Casimir bounds for spins 3/2 on a polyhedron of 2 triangles and 7 quadrilaterals

All 10 sites have spin s = 3/2. H = Σ J Sᵢ·Sⱼ over 17 bonds:
J = 3 on 1–6, 1–7, 2–3, 2–10, 3–10, 6–7
J = 1 on 1–2, 3–4, 3–6, 4–5, 4–9, 5–6, 5–8, 7–8, 7–10, 8–9, 9–10
Bound E₀, the lowest of its 1,048,576 energies, by splitting H into solvable pieces.

Bounds, including those in the coupled state's steps, are rounded outwards (lower ones down, upper ones up). Gaps, the slack and its shares come from the printed numbers.

If H is a sum of pieces, E₀ is at least the sum of their lowest eigenvalues. S(A) sums the spins on the sites A, so S(A)² = Σ s(s+1) + 2Σ Sᵢ·Sⱼ. Two such spins of sizes a and b, coupled to c (written a ⊗ b → c), have S(A)·S(B) = [c(c+1) − a(a+1) − b(b+1)]/2. Images are under the 4 symmetries generated by (1 2)(3 6)(4 5)(7 10)(8 9) and (1 2)(3 7)(4 8)(5 9)(6 10).

Minimizing each bond, E₀ ≥ −11×(3/2)×(3/2 + 1) − 6×3×(3/2)×(3/2 + 1) = −108.75. That would need S₃·S(2,4,6,10) = −4×3.75 = −15, below its minimum −10.5.

A star is a site with some of its neighbours. A linear program shares the couplings among stars:
  0.5 S₁·S(2,6,7) ≥ −0.5×(3/2)×(9/2 + 1) = −4.125; likewise S₂·S(1,3,10)
  S₃·S(2,4,10) ≥ −(3/2)×(9/2 + 1) = −8.25; likewise S₆·S(1,5,7), S₇·S(1,6,8) and S₁₀·S(2,3,9)
  0.5 S₃·S(2,6,10) ≥ −0.5×(3/2)×(9/2 + 1) = −4.125; likewise S₆·S(1,3,7), S₇·S(1,6,10) and S₁₀·S(2,3,7)
  S₁·S(6,7) ≥ −(3/2)×(3 + 1) = −6; likewise S₂·S(3,10)
  0.5 S₄·S(5,9) ≥ −0.5×(3/2)×(3 + 1) = −3; likewise S₅·S(4,8), S₈·S(5,9) and S₉·S(4,8)
Pairs in several pieces get their full J: 2×0.5 = 1 on 1–2, 3–6, 4–5, 4–9; 2×1 + 2×0.5 = 3 on 1–6, 3–10 (and pairs equivalent by symmetry). So E₀ ≥ −2×4.125 − 4×8.25 − 4×4.125 − 2×6 − 4×3 = −81.75. No weights do better: ⟨Sᵢ·Sⱼ⟩ = −2.25 on 1–2, 3–4, 3–6, 4–9, 5–6, 5–8, 7–8, 7–10, 9–10; −3 on 1–6, 1–7, 2–3, 2–10, 3–10, 6–7; −3.75 on 4–5, 8–9 obeys all such inequalities at this energy. But it makes S(1,6,7)² = 11.25 + 2×(−3×3) = −6.75, below its minimum 0.75.

Adding triangles:
  0.5 S₄·S(3,5,9) ≥ −0.5×(3/2)×(9/2 + 1) = −4.125; likewise S₅·S(4,6,8), S₈·S(5,7,9) and S₉·S(4,8,10)
  1.5 S(1,6,7)² ≥ 1.5×(1/2)×(3/2) = 1.125; likewise S(2,3,10)²
  0.5 S₃·S(4,6) ≥ −0.5×(3/2)×(3 + 1) = −3; likewise S₆·S(3,5), S₇·S(8,10) and S₁₀·S(7,9)
  S₁·S₂ ≥ −(3/2)×(3/2 + 1) = −3.75
Pairs in several pieces get their full J: 2×0.5 = 1 on 3–4, 3–6, 4–5, 4–9 (and pairs equivalent by symmetry). Subtract the squares' s(s+1) terms, 9×3.75 = 33.75. So E₀ ≥ −4×4.125 + 2×1.125 − 4×3 − 3.75 − 33.75 = −63.75. Bicliques such as S(1,3)·S(2,6) gain nothing.

S(A)², S(B)² and S(A)·S(B) commute, so mixed pieces are solvable too, bonded or not:
  −(13/100) S(1,6,7)·S(2,3,4,5,8,9,10) + (133/200) S(1,6,7)² + (13/200) S(2,3,4,5,8,9,10)² is least at 1/2 ⊗ 1/2 → 1: −(13/100)×(1/4) + (133/200)×(3/4) + (13/200)×(3/4) = 103/200 [2 images]
  −(9/100) S(4,8)·S(1,2,6,10) − (13/100) S(4,8)² + (1/25) S(1,2,6,10)² is least at 3 ⊗ 3 → 6: −(9/100)×9 − (13/100)×12 + (1/25)×12 = −189/100 [2 images]
  (63/100) S₃·S(2,4,6,10) + (19/200) S(2,4,6,10)² is least at 3/2 ⊗ 4 → 5/2: (63/100)×(−15/2) + (19/200)×20 = −113/40 [4 images]
  −(1/10) S(3,5)·S(1,7,9) − (29/200) S(3,5)² + (9/200) S(1,7,9)² is least at 3 ⊗ 5/2 → 11/2: −(1/10)×(15/2) − (29/200)×12 + (9/200)×(35/4) = −1677/800 [4 images]
  (11/20) S₁·S(2,6,7) + (1/10) S(2,6,7)² is least at 3/2 ⊗ 7/2 → 2: (11/20)×(−27/4) + (1/10)×(63/4) = −171/80 [2 images]
  (37/100) S₄·S(3,5,9) + (1/20) S(3,5,9)² is least at 3/2 ⊗ 9/2 → 3: (37/100)×(−33/4) + (1/20)×(99/4) = −363/200 [4 images]
  −(11/100) S₁·S(3,10) + (1/25) S(3,10)² is least at 3/2 ⊗ 2 → 7/2: −(11/100)×3 + (1/25)×6 = −9/100 [2 images]
Pairs in several pieces get their full J: 2×11/20 + 2×2/25 − 2×13/100 = 1 on 1–2; 1/5 + 19/100 + 2/25 − 1/10 − 11/100 − 2×13/100 = 0 on 1–3; 13/100 + 9/100 − 9/100 − 13/100 = 0 on 1–4; 19/100 + 13/100 − 9/100 − 1/10 − 13/100 = 0 on 1–5; 133/100 + 63/100 + 11/20 + 19/100 + 13/100 + 9/100 + 2/25 = 3 on 1–6; 63/100 + 37/100 + 13/100 − 13/100 = 1 on 3–4; 19/100 + 13/100 + 1/10 + 9/100 − 9/100 − 13/100 − 29/100 = 0 on 3–5; 2×63/100 − 2×13/100 = 1 on 3–6; 2×19/100 + 2/25 − 2×1/10 − 2×13/100 = 0 on 3–7; 13/100 − 13/100 = 0 on 3–8; 19/100 + 13/100 + 1/10 − 9/100 − 2×1/10 − 13/100 = 0 on 3–9; 133/100 + 2×63/100 + 1/5 + 13/100 + 2/25 = 3 on 3–10; 2×37/100 + 2×13/100 = 1 on 4–5, 4–9; 2×13/100 + 2×1/10 − 2×1/10 − 13/50 = 0 on 4–8 (and pairs equivalent by symmetry). Subtract the squares' s(s+1) terms, (174/25)×(15/4) = 261/10. So E₀ ≥ 2×103/200 − 2×189/100 − 4×113/40 − 4×1677/800 − 2×171/80 − 4×363/200 − 2×9/100 − 261/10 = −241/4.

Any state's mean energy bounds E₀ from above. A collinear state with 2, 3, 5, 7, 9 down frustrates 1–6, 2–3 and gives −4×6.75 − 11×2.25 + 2×6.75 = −38.25. In a coupled state Sᵢ acts as gᵢS(A) (projection theorem), with g = 1 at first. Joining A to B adds the energy K times the product S(A)·S(B), where K = Σ J gᵢgⱼ over the bonds between them:
  S₂ with S₁₀, 3/2 ⊗ 3/2 → 2: product (6 − 3.75 − 3.75)/2 = −0.75, K = 3, energy −2.25; g scales by 1/2 and 1/2.
  S(2,10) with S₄, 2 ⊗ 3/2 → 7/2: product (15.75 − 6 − 3.75)/2 = 3, K = 0, energy 0; g scales by (6 + 3)/15.75 = 4/7 and 3/7.
  S(2,4,10) with S₃, 7/2 ⊗ 3/2 → 2: product (6 − 15.75 − 3.75)/2 = −6.75, K = 2×3×(2/7) + 1×(3/7) = 15/7, energy −405/28; g scales by (15.75 − 6.75)/6 = 3/2 and −1/2.
  S₁ with S₇, 3/2 ⊗ 3/2 → 2: product (6 − 3.75 − 3.75)/2 = −0.75, K = 3, energy −2.25; g scales by 1/2 and 1/2.
  S(1,7) with S₅, 2 ⊗ 3/2 → 7/2: product (15.75 − 6 − 3.75)/2 = 3, K = 0, energy 0; g scales by (6 + 3)/15.75 = 4/7 and 3/7.
  S(2,3,4,10) with S₈, 2 ⊗ 3/2 → 7/2: product (15.75 − 6 − 3.75)/2 = 3, K = 0, energy 0; g scales by (6 + 3)/15.75 = 4/7 and 3/7.
  S(2,3,4,8,10) with S₉, 7/2 ⊗ 3/2 → 2: product (6 − 15.75 − 3.75)/2 = −6.75, K = 1×(18/49) + 1×(3/7) + 1×(12/49) = 51/49, energy −1377/196; g scales by (15.75 − 6.75)/6 = 3/2 and −1/2.
  S(2,3,4,8,9,10) with S₆, 2 ⊗ 3/2 → 7/2: product (15.75 − 6 − 3.75)/2 = 3, K = 1×(−3/7) = −3/7, energy −9/7; g scales by (6 + 3)/15.75 = 4/7 and 3/7.
  S(1,5,7) with S(2,3,4,6,8,9,10), 7/2 ⊗ 7/2 → 0: product (0 − 15.75 − 15.75)/2 = −15.75, K = 2×1×(72/343)×(2/7) + 2×3×(2/7)×(3/7) + 1×(108/343)×(3/7) + 1×(3/7)×(3/7) + 1×(18/49)×(3/7) + 1×(2/7)×(18/49) = 3447/2401, energy < −22.6115.
So E₀ ≤ −2×2.25 − 405/28 − 1377/196 − 9/7 − 22.6115 < −49.887, with S = 0.

method | certified E₀ | relative gap to −55.729
17 bonds | ≥ −108.750 | 95.1%
+ 68 stars | ≥ −81.750 | 47%
+ 2 triangles | ≥ −63.750 | 14%
+ 8 bicliques | ≥ −63.750 | 14%
20 pieces as above | ≥ −60.250 | 8.1%
best mixed pieces found (0.3 s) | ≥ −59.557 | 6.9%
SDP, ⟨O†O⟩ ≥ 0 for O linear in the spins (15 moments, <0.1 s) | ≥ −73.809 | 32%
SDP, O quadratic (300 moments, 0.3 s) | ≥ −57.119 | 2.5%
collinear | ≤ −38.250 | 31%
coupled | ≤ −49.887 | 10%
matrix-product state (80 multiplets kept, S = 0, 1 s) | ≤ −55.729 | 0

Uncertified ⟨Sᵢ·Sⱼ⟩, averaged over images, in the matrix-product state (coupled state in brackets): −2.53 (−0.94) on 1–2, −1.53 (−1.34) on 1–6, −2.28 (−2.27) on 3–4, −2.25 (−1.12) on 3–6, −1.71 (−1.93) on 3–10, −2.79 (−2.51) on 4–5, −2.70 (−2.48) on 4–9. The last split's slack, −55.729 + 60.25 = 4.521, divides among its pieces by how far their means in that state (from unrounded correlations) exceed their minima:
piece | mean | minimum | share with images
−0.13 S(1,6,7)·S(2,3,4,5,8,9,10) + 0.665 S(1,6,7)² + 0.065 S(2,3,4,5,8,9,10)² | 1.47 | 0.515 | 42%
0.63 S₃·S(2,4,6,10) + 0.095 S(2,4,6,10)² | −2.63 | −2.825 | 17%
−0.1 S(3,5)·S(1,7,9) − 0.145 S(3,5)² + 0.045 S(1,7,9)² | −1.91 | −1677/800 | 16%
0.55 S₁·S(2,6,7) + 0.1 S(2,6,7)² | −1.91 | −2.1375 | 10%
0.37 S₄·S(3,5,9) + 0.05 S(3,5,9)² | −1.745 | −1.815 | 6%
−0.09 S(4,8)·S(1,2,6,10) − 0.13 S(4,8)² + 0.04 S(1,2,6,10)² | −1.76 | −1.89 | 6%
−0.11 S₁·S(3,10) + 0.04 S(3,10)² | −0.045 | −0.09 | 2%
Rounding makes the shares total 99%.